Which solvable potential comes closest to a potential that changes its power?

In the continuum in three dimensions, H = −∇² + V(r) (ħ = 1, mass ½), with V(r) = 4(1 + r²)^(3/4). With n radial nodes, bound the levels (n = 0, ℓ = 0), (n = 0, ℓ = 1), (n = 0, ℓ = 2) and (n = 2, ℓ = 0) by pointwise comparison with solvable potentials. Errors, in brackets, are relative to the kinetic energy.

Bounds are rounded outwards (lower ones down, upper ones up). Errors and the gap come from the printed numbers.

Let U be V plus the centrifugal term. If U − W ≥ c everywhere, min–max puts each level above c plus W's level, and U − W ≤ c puts it below. Each c is proved in interval arithmetic, for rounded parameters. Only some of the forms tried are listed. On each side the last is the best, leaving aside any that barely improves on a simpler one. Errors are measured from the middle of the node count's interval.

For n = 0, ℓ = 0, U = 4(1 + r²)^(3/4), and a validated node count gives 8.8822 < E < 8.8823, with a kinetic energy near 2.33.
- The Coulomb form, W = s(s − 1)/r² − b/r, has the level −b²/(2n + 2s)². With s = 1 and b = 2.56: W = −2.56/r and U − W ≥ 8.994, tightest at r ≈ 0.79. Adding −(2.56/2)² ≈ −1.638 gives E ≥ 7.35 (66%).
- The Pöschl–Teller form, W = α²s(s − 1)/sinh²(αr) − α²b(b + 1) sech²(αr), has the level −α²(b − s − 2n)² if b > s + 2n. With α = 0.3, s = 0.99 and b = 18.2: W = −0.000891/sinh²(0.3r) − 31.4496 sech²(0.3r) and U − W ≥ 35.5166, tightest at r ≈ 0.65. Adding −(0.3·17.21)² ≈ −26.6566 gives E ≥ 8.860 (0.95%).
- From below, the search found no gain from moving s away from 1 in the Coulomb form.
- The oscillator form, W = s(s − 1)/r² + b²r², has the level b(4n + 2s + 1). With s = 1 and b = 1.59: W = 2.5281r² and U − W ≤ 4.1992, tightest at r ≈ 0.99. Adding 1.59·3 ≈ 4.7700 gives E ≤ 8.970 (3.8%).
- From above, the search found no gain from moving s away from 1 in the oscillator form.
The gap is 4.7%. This is how far the two best curves lie from U:
r | 0.24 | 0.5 | 0.87 | 1.3 | 1.8
probability inside r | 2% | 15% | 50% | 84% | 98%
Pöschl–Teller, below | 0.114 | 0.004 | 0.001 | 0.003 | 0.111
oscillator, above | 0.173 | 0.103 | 0.009 | 0.070 | 0.571

For n = 0, ℓ = 1, U = 4(1 + r²)^(3/4) + 2/r², and a validated node count gives 11.9838 < E < 11.9839, with a kinetic energy near 3.76.
- Coulomb, with s = 2 and b = 7.02: W = 2/r² − 7.02/r and U − W ≥ 13.626, tightest at r ≈ 1.1. Adding −(7.02/4)² ≈ −3.080 gives E ≥ 10.54 (38%).
- Pöschl–Teller, with α = 0.26, s = 1.99 and b = 23.9: W = 0.13317876/sinh²(0.26r) − 40.229436 sech²(0.26r) and U − W ≥ 44.4195, tightest at r ≈ 1.6. Adding −(0.26·21.91)² ≈ −32.4513 gives E ≥ 11.968 (0.42%).
- Oscillator, with s = 2 and b = 1.53: W = 2/r² + 2.3409r² and U − W ≤ 4.446, tightest at r ≈ 1.3. Adding 1.53·5 ≈ 7.650 gives E ≤ 12.10 (3.1%).

For n = 0, ℓ = 2, U = 4(1 + r²)^(3/4) + 6/r², and a validated node count gives 14.9919 < E < 14.9920, with a kinetic energy near 5.13.
- Coulomb, with s = 3 and b = 12.7: W = 6/r² − 12.7/r and U − W ≥ 18.097, tightest at r ≈ 1.4. Adding −(12.7/6)² ≈ −4.480 gives E ≥ 13.61 (27%).
- Pöschl–Teller, with α = 0.22, s = 2.97 and b = 32.5: W = 0.28318356/sinh²(0.22r) − 52.6955 sech²(0.22r) and U − W ≥ 57.1804, tightest at r ≈ 1.9. Adding −(0.22·29.53)² ≈ −42.2058 gives E ≥ 14.974 (0.35%).
- Oscillator, with s = 3 and b = 1.49: W = 6/r² + 2.2201r² and U − W ≤ 4.688, tightest at r ≈ 1.5. Adding 1.49·7 ≈ 10.430 gives E ≤ 15.12 (2.5%).
- The trigonometric Rosen–Morse form, W = s(s − 1)α²/sin²(αr) − bα cot(αr), has the level −b²/(2n + 2s)² + α²(n + s)² inside a wall at π/α. With α = 0.78, s = 3.83 and b = 11.4: W = 6.59438676/sin²(0.78r) − 8.892 cot(0.78r) and U − W ≤ 8.392, tightest at r ≈ 1.0 and 1.9. Adding 2.9874² − (11.4/7.66)² ≈ 6.710 gives E ≤ 15.11 (2.3%).

For n = 2, ℓ = 0, U = 4(1 + r²)^(3/4), and a validated node count gives 20.4805 < E < 20.4806, with a kinetic energy near 7.55.
- Pöschl–Teller, with α = 0.21, s = 0.99 and b = 35.9: W = −0.00043659/sinh²(0.21r) − 58.419711 sech²(0.21r) and U − W ≥ 62.5418, tightest at r ≈ 0.41 and 2.4. Adding −(0.21·30.91)² ≈ −42.1344 gives E ≥ 20.407 (0.97%).
- Trigonometric Rosen–Morse, with α = 0.85, s = 1.9 and b = 7.67: W = 1.235475/sin²(0.85r) − 6.5195 cot(0.85r) and U − W ≤ 11.935, tightest at r ≈ 0.45 and 2.5. Adding 3.315² − (7.67/7.8)² ≈ 10.022 gives E ≤ 21.96 (20%).
- Oscillator, with s = 1 and b = 1.42: W = 2.0164r² and U − W ≤ 5.31, tightest at r ≈ 2.0. Adding 1.42·11 ≈ 15.620 gives E ≤ 20.93 (6.0%).

By these comparisons, the step from (n = 0, ℓ = 2) up to (n = 2, ℓ = 0) is between 5.29 and 5.96, which proves their order.